Ground-state energy of soft matter in 8 dimensions with the double-Gaussian potential exp(−1.5r²) − 0.5 exp(−3r²)

Identical classical particles lie in 8 dimensions at mean density 1, with the pair energy v(r) = exp(−1.5r²) − 0.5 exp(−3r²). They may coincide. Bound e₀, the infimum of the energy per particle e over all periodic configurations, with any cell and any number of particles in it.

Bounds are rounded outwards (lower ones down, upper ones up). Unless stated otherwise, gaps come from the printed bounds.

Poisson summation gives, for any smooth and rapidly falling radial h,
e = [ĥ(0) − h(0)]/2 + ½ Σ n (v − h)(r) + ½ Σ m ĥ(k),
where n is the mean number of partners at distance r, m ≥ 0 is the Bragg intensity at |k| > 0 (1 for each reciprocal vector of a lattice), and transforms use exp(−2πik·x). The first term is Cohn and Kumar's bound if h ≤ v and ĥ ≥ 0. Numerically v̂(0) = 18.64, and v̂ dips to −0.0047 at k = 1.13, so h = v isn't allowed. The E₈ crystal has its first Bragg shell at 1.414, and putting that at the dip would take (1.414/1.13)⁸ = 6.0 particles per site.

The best trial crystal from a wider scan, and four of its rivals, with each pair on a site costing v(0) = 0.5. Both v and e use the unrounded r, and e covers all shells, with the tail bounded.
crystal | per site | first three r (n) on other sites | v(r) | e, at most
E₈ | 9 | 1.861 (2160), 2.632 (19440), 3.224 (60480) | 0.00552, 3.07×10⁻⁵, 1.70×10⁻⁷ | 8.26759147
E₈ | 10 | 1.886 (2400), 2.667 (21600), 3.266 (67200) | 0.00481, 2.32×10⁻⁵, 1.12×10⁻⁷ | 8.27568
E₈ | 8 | 1.834 (1920), 2.594 (17280), 3.177 (53760) | 0.00642, 4.15×10⁻⁵, 2.67×10⁻⁷ | 8.27708
E₈ | 11 | 1.908 (2640), 2.699 (23760), 3.306 (73920) | 0.00423, 1.80×10⁻⁵, 7.6×10⁻⁸ | 8.2997
E₈ | 7 | 1.804 (1680), 2.551 (15120), 3.124 (47040) | 0.00757, 5.77×10⁻⁵, 4.39×10⁻⁷ | 8.3061

A certificate of degree 3. With x = 0.6πr² and y = πk²/0.6, the transform takes x, x², x³ times e⁻ˣ to 4 − y, 20 − 10y + y², 120 − 90y + 18y² − y³ times 0.6^(−4) e⁻ʸ. So
h = (0.499 + 0.077x + 0.0785x² − 0.00209x³) e⁻ˣ has
ĥ = 0.6^(−4) (2.1262 − 0.6739y + 0.04088y² + 0.00209y³) e⁻ʸ.
Interval arithmetic proves h ≤ v and ĥ ≥ 0. It's nearly tight at r = 0 (v = 0.5000, h = 0.4990), r = 1.94 (v = 0.003527, h = 0.003527) and k = 1.05 (ĥ = 7.6×10⁻⁶). With ĥ(0) = 16.406 it gives e₀ ≥ 7.95.

Higher degrees, verified in the same way, with the best of five widths. Gaps are relative to the correlation energy, 1.052, by which the upper bound undercuts the 9.32 of uncorrelated particles. The shells (uncertified) are the first with a weight over 0.001 in the relaxed optimum, the cheapest n, m ≥ 0 that obey Poisson's formula to that degree. No configuration need have them.
degree | x/πr² | r (n) | k (m) | lower bound | gap | seconds (for that width)
3 | 0.6 | 0 (13.2), 1.941 (2648) | 1.047 (353) | 7.964 | 29% | 0.03
7 | 0.6 | 0 (8.54), 1.891 (2524), 2.761 (3.60×10⁴) | 1.076 (264), 1.57 (3670) | 8.2293 | 3.6% | 0.05
15 | 0.6 | 0 (8.06), 1.864 (2188), 2.643 (2.05×10⁴) | 1.074 (242), 1.523 (2263) | 8.26516 | 0.23% | 0.08
27 | 0.6 | 0 (8.02), 1.862 (2166), 2.633 (19527) | 1.074 (240), 1.519 (2164) | 8.2674979 | 0.0089% | 0.2
41 | 0.6 | 0 (8.02), 1.862 (2165), 2.633 (1.95×10⁴) | 1.074 (240), 1.519 (2160) | 8.26758337 | 0.00077% | 0.4
So 8.26758337 ≤ e₀ ≤ 8.26759147.

The gap, from unrounded values, shell by shell in the best trial state:
shell | n or m | share of gap
r = 0 | 8 | 1.8%
r = 1.861 | 2160 | 16.6%
r = 2.632 | 19440 | 5.6%
k = 1.075 | 240 | 26.0%
k = 1.52 | 2160 | 5.2%
k = 1.861 | 6720 | 1.0%
Farther shells supply 43.8%.

The last h also proves e₀ ≥ 8.517583354ρ − 0.249999984 at every density ρ. If no two particles are closer than r₀, h ≤ v is only needed beyond it, and degree 41 gives e ≥ 8.27353 for r₀ = 0.05. So no configuration that keeps all particles 0.05 apart can reach e₀.